Quantum bond vibrations in a C₁₂H₁₀⁻ skeleton with one five-membered ring and one six-membered ring

In a Su–Schrieffer–Heeger model without Coulomb terms, 13 π electrons in all, each of spin ½, move on 12 carbon atoms, bonded along 1–2–3–4–5–6–7–8–3, 6–11–10–9–7, 10–12. The one-electron matrix h has −t on each of the 13 bonds, and each t is the coordinate of its own untruncated oscillator, with the potential (t − 1)²/κ and the quantum ω. In units of an unstrained bond's hopping, κ = 0.6 and ω = 0.2. Enclose the ground energy E, counted from the free oscillators' zero-point energy.

Bounds are rounded outwards (lower ones down, upper ones up), and both terms of a bond's energy are rounded so as to lower it. The tables' gaps come from the printed numbers.

At t = 1, det(x + h) = x¹² − 13x¹⁰ + 60x⁸ − 2x⁷ − 121x⁶ + 10x⁵ + 105x⁴ − 12x³ − 32x² + 4x + 1. The occupied Hückel levels are −2.393, −1.868, −1.322, −1.137, −0.746, −0.275, 0.130, the last singly, which give −15.352. A Lewis structure that doubles 1–2, 3–8, 4–5, 6–11, 7–9, at t = 1.6, gives E ≤ −5·2.6 = −13.

At any geometry the electrons' energy is at least −tr|X| + μ, with X = h − μ, and tr|X| ≤ tr(A + XA⁻¹X)/2 for every matrix A > 0. That is quadratic in the t's, so H lies above a set of softened harmonic oscillators. For μ = 0 and a diagonal A, each atom adds −A/2. A bond gains −ct², with c the mean of 1/A on its two atoms, and its ground energy is −c/(1 − κc) + (ω/2)(√(1 − κc) − 1).
A = 2.1, as in McClelland's bound, gives E ≥ −12·1.05 − 13(0.6667 + 0.0155) = −21.4686. Better, take A = 1.5 on the two atoms with one bond, 2 on the six atoms with two bonds and 2.4 on the four atoms with three bonds:
one bond of type 1–2: c = 7/12, 1 − κc = 13/20, energy −0.8975 − 0.0194
one bond of type 1–3: c = 13/24, 1 − κc = 27/40, energy −0.8025 − 0.0179
one bond of type 2–2: c = 1/2, 1 − κc = 7/10, energy −0.7143 − 0.0164
nine bonds of type 2–3: c = 11/24, 1 − κc = 29/40, energy −0.6322 − 0.0149
one bond of type 3–3: c = 5/12, 1 − κc = 3/4, energy −0.5556 − 0.0134
So E ≥ −(2·1.5 + 6·2 + 4·2.4)/2 − 1·0.9169 − 1·0.8204 − 1·0.7307 − 9·0.6471 − 1·0.569 = −21.1609.

From above, relaxing the bonds to t = 1 + κp, with p the bond order, moves the levels to −3.19, −2.51, −1.83, −1.57, −1.12, −0.44, 0.22, at an elastic cost of 2.877. From the unrounded levels, that determinant gives E ≤ −18.207, and mixing in states with one phonon and one electron–hole pair gives E ≤ −18.281 (20 ms). The tables give upper minus lower bound relative to the upper bound's gain over Hückel, here 2.929. The choice A = |X|, with μ at the Fermi level, makes the inequality exact at one geometry, but here μ lies on the half-filled level, so |X| is singular. The first two rows are worked above, and the last bound is a separate certificate with a full matrix A.
A | E ≥ | gap
a number | −21.4686 | 109%
by number of bonds | −21.1609 | 98%
optimized (20 ms) | −18.733 | 15%

The optimized A leaves frequencies of 0.32, 0.62, 0.64, 0.69, 0.71, 0.74, 0.75, 0.78, 0.81, 0.83, 0.84, 0.85, 0.87 times ω. Against the determinant it loses 0.526, 32% of that in the potential's minimum and 68% in zero-point energy, while the phonon admixture gains 0.074. Uncertified:
bonds | relaxed t | mean t in the lower bound
1–2 | 1.55 | 1.55
2–3 | 1.22 | 1.22
3–4 | 1.31 | 1.31
3–8 | 1.41 | 1.40
4–5 | 1.46 | 1.45
5–6, 9–10 | 1.30 | 1.30
6–7 | 1.26 | 1.26
6–11 | 1.39 | 1.38
7–8 | 1.32 | 1.32
7–9 | 1.38 | 1.36
10–11 | 1.29 | 1.29
10–12 | 1.40 | 1.40

one change | range of relaxed t | E ≥, optimized A | E ≤ | gap
ω = 0.03 | as above | −18.412 | −18.219 | 6.7%
ω = 0.3 | as above | −18.905 | −18.313 | 20%
ω = 0.5 | as above | −19.225 | −18.371 | 28%
ω = 1 | as above | −19.950 | −18.484 | 47%
κ = 0.1 | 1.04 to 1.09 | −15.970 | −15.840 | 27%
κ = 0.2 | 1.08 to 1.18 | −16.535 | −16.329 | 21%
κ = 0.3 | 1.12 to 1.27 | −17.090 | −16.817 | 19%
κ = 1.2 | 1.38 to 2.13 | −21.986 | −21.220 | 13%
κ = 1.5 | 1.45 to 2.42 | −23.615 | −22.697 | 12%